Proving the ground-state spin of a seven-site cluster with 10 bonds as a hopping varies

The seven sites have one orbital each, and the 10 bonds are 1–2–3–4–5, 6–7, 1–3, 1–5, 2–5, 4–6 and 4–7. The Hamiltonian is H = −t Σ hᵢⱼ + U Σ nᵢ↑nᵢ↓, where hᵢⱼ = Σσ (c†ᵢσ cⱼσ + h.c.) hops along a bond. Here t = −1 and U = 8, so energies are in units of |t|.

Let H(λ) be this Hamiltonian with the hopping on 4–6 multiplied by λ. E(S) is the finite model's lowest energy with six electrons and total spin S. Which spin is lowest at each point of 1 ≤ λ ≤ 2?

Lower bounds are rounded down, intervals where the spin is proved are rounded inwards, and those that contain a crossing outwards. Percentages come from the printed intervals.

Values on a grid prove nothing in between, but each E is a minimum of functions linear in λ, and so is concave. It therefore lies above the chord through any two lower bounds, between their points, and below the straight line ⟨H(λ)⟩ of any one trial state, whose slope is that state's hopping energy on the scaled bonds per unit λ. The lower bounds below come from verified Cholesky factorizations (the numbers of multiplets are 588 for S = 1 and 140 for S = 2; 0.5 s in all), and the lines from the lowest state at each point, rounded upwards.

λ | E(1) ≥ | line above E(1) | E(2) ≥ | line above E(2) | other spins ≥
1 | −4.0667 | −3.3985 − 0.6681λ | −4.0360 | −3.3592 − 0.6767λ | −3.8898
1.3 | −4.2863 | −3.2469 − 0.7994λ | −4.2740 | −3.1031 − 0.9006λ | −4.1385
1.4 | −4.3691 | −3.1677 − 0.858λ | −4.3672 | −3.0185 − 0.9633λ | −4.2402
1.5 | −4.4585 | −3.0588 − 0.933λ | −4.4665 | −2.9348 − 1.021λ | −4.3486
1.7 | −4.6623 | −2.7883 − 1.1023λ | −4.6813 | −2.7705 − 1.1239λ | −4.5822
2 | −5.0207 | −2.4802 − 1.2702λ | −5.0385 | −2.5316 − 1.2534λ | −4.9679

The lines above E(2) from λ = 1.7 and 2 meet at λ ≈ 1.8448, at a height of −4.8439. The nearest rival chord, under E(1), is at −4.8353 there and clears both ends too, so S = 2 on that whole interval. Between λ = 1.4 and 1.5, the chord under E(2) minus the line −3.1677 − 0.858λ above E(1) goes from 0.0017 to −0.0118, which gives S = 1 from 1.4 up to 1.412. Between λ = 1.7 and 2, the chord under E(1) minus the line −2.7705 − 1.1239λ above E(2) goes from 0.01883 to −0.0024, which gives S = 2 from 1.7 up to 1.966. The points were chosen one at a time, each near the middle of a long stretch that was still open. Using every interval's chords and the lines from its two ends, they decide this much:

point added | proved | share of the range left open
1 and 2 | S = 1 on (1, 1.09); S = 2 on (1.95, 2) | 86%
1.5 | S = 1 on (1, 1.15); S = 2 on (1.47, 1.57) and (1.87, 2) | 62%
1.3 | S = 1 on (1, 1.37); S = 2 on (1.46, 1.57) and (1.87, 2) | 39%
1.7 | S = 1 on (1, 1.37); S = 2 on (1.46, 2) | 9.0%
1.4 | S = 1 on (1, 1.412); S = 2 on (1.429, 2) | 1.7%

The triplet and the quintet cross somewhere in 1.412 ≤ λ ≤ 1.429. At λ = 1.4 their lines' slopes are −0.858 and −0.9633, so raising λ favours the quintet.